Anisotropic Rabi model with a Kerr term: third level of a sector

A doublet (σz = ±1, σ₊ = σ₋† = |↑⟩⟨↓|) couples to an untruncated oscillator a. In units of a's quantum,
H = a†a + 2.5σz + 0.25a†²a² + 0.2(aσ₊ + a†σ₋) + 0.8(a†σ₊ + aσ₋).
Enclose the third-lowest eigenvalue E among the states that H connects to |0,↓⟩ (no quanta).

Bounds are rounded outwards (lower ones down, upper ones up). Gaps and percentage errors come from the printed numbers.

aσ₊ annihilates |0,↓⟩, and a†σ₊ and a†σ₋ alternately generate |0,↓⟩, |1,↑⟩, |2,↓⟩, |3,↑⟩, |4,↓⟩, …. In this chain d(n) = ⟨n|H|n⟩ and β(n) = ⟨n−1|H|n⟩², counting sites from 0.
|2j,↓⟩: d(2j) = 2j − 2.5 + 0.25(2j)(2j−1) = j² + 1.5j − 2.5, β(2j) = 0.04(2j).
|2j+1,↑⟩: d(2j+1) = (2j+1) + 2.5 + 0.25(2j+1)(2j) = j² + 2.5j + 3.5, β(2j+1) = 0.64(2j+1).
Thus d = −2.5, 3.5, 0, 7, 4.5, 12.5, 11, 20, … and β = 0, 0.64, 0.08, 1.92, 0.16, 3.2, 0.24, 4.48, ….

For any weight q > 0, a link can lower the energy by at most qψ(n)² + (β/q)ψ(n−1)², by a completed square. So H ≥ diag R, with R(n) = d(n) − q(n) − β(n+1)/q(n+1) and q(0) = 0. For the tail, q(2j) = 0.1(2j) and q(2j+1) = 1.6(2j+1) give
R(2j) = j² + 1.5j − 2.5 − 0.1(2j) − 0.4 = j² + 1.3j − 2.9,
R(2j+1) = j² + 2.5j + 3.5 − 1.6(2j+1) − 0.4 = j² − 0.7j + 1.5.
Beyond site 5, R(n) ≥ R(7) = 8.4 ≥ x = 3.622, so there the pivots of H − x, eliminated inwards by p(n) = d(n) − x − β(n+1)/p(n+1), are at least q(n). From q(6) = 0.6, rounding down:
p(5): 8.878 − 0.24/0.6 → 8.478
p(4): 0.878 − 3.2/8.478 → 0.5
p(3): 3.378 − 0.16/0.5 → 3.058
p(2): −3.622 − 1.92/3.058 → −4.25
p(1): −0.122 + 0.08/4.25 → −0.104
p(0): −6.122 + 0.64/0.104 → 0.031
With two negative pivots, Sylvester's law of inertia allows at most two levels below x, so E ≥ 3.622.

Cutting the chain after site 5 can only raise each level (Ritz). At x = 3.624, rounding up:
p(5): 8.876 → 8.876
p(4): 0.876 − 3.2/8.876 → 0.516
p(3): 3.376 − 0.16/0.516 → 3.066
p(2): −3.624 − 1.92/3.066 → −4.25
p(1): −0.124 + 0.08/4.25 → −0.105
p(0): −6.124 + 0.64/0.105 → −0.028
Three are negative, so E < 3.624.

Likewise, with more digits and enough sites to converge, for levels 1 to 4:
level | uncoupled | lower | upper
1 | −2.5 | −2.6054 | −2.6053
2 | 0 | −0.2845 | −0.2844
3 | 3.5 | 3.6233 | 3.6234
4 | 4.5 | 4.0719 | 4.0720
Levels 3 and 4 stay at least 0.448 apart.

Levels 2 to 4 have the mean spacing D ≈ 2.18. Each row is a separate certificate, whose pivots keep more digits than the worked ones.
last site kept | lower (pivots) | upper (chain cut there) | gap/D | time
2 | 1.80 (tail) | 3.63 | 0.84 | 3 ms
3 | 3.62326 | 3.62360 | 1.6e-4 | 4 ms
4 | 3.62332 | 3.62346 | 6.4e-5 | 3 ms
5 | 3.6233347 | 3.6233442 | 4.4e-6 | 3 ms
6 | 3.623343361 | 3.623343403 | 1.9e-8 | 3 ms
(tail): set by the least R further out.

The uncertified eigenvector's largest weight is 98% on |1,↑⟩, with ⟨a†a⟩ ≈ 0.991 and ⟨σz⟩ ≈ 0.957. Second-order perturbation theory about site 1 gives 3.5 + 0.64/6 + 0.08/3.5 ≈ 3.6295, which is too high by 0.28% of D.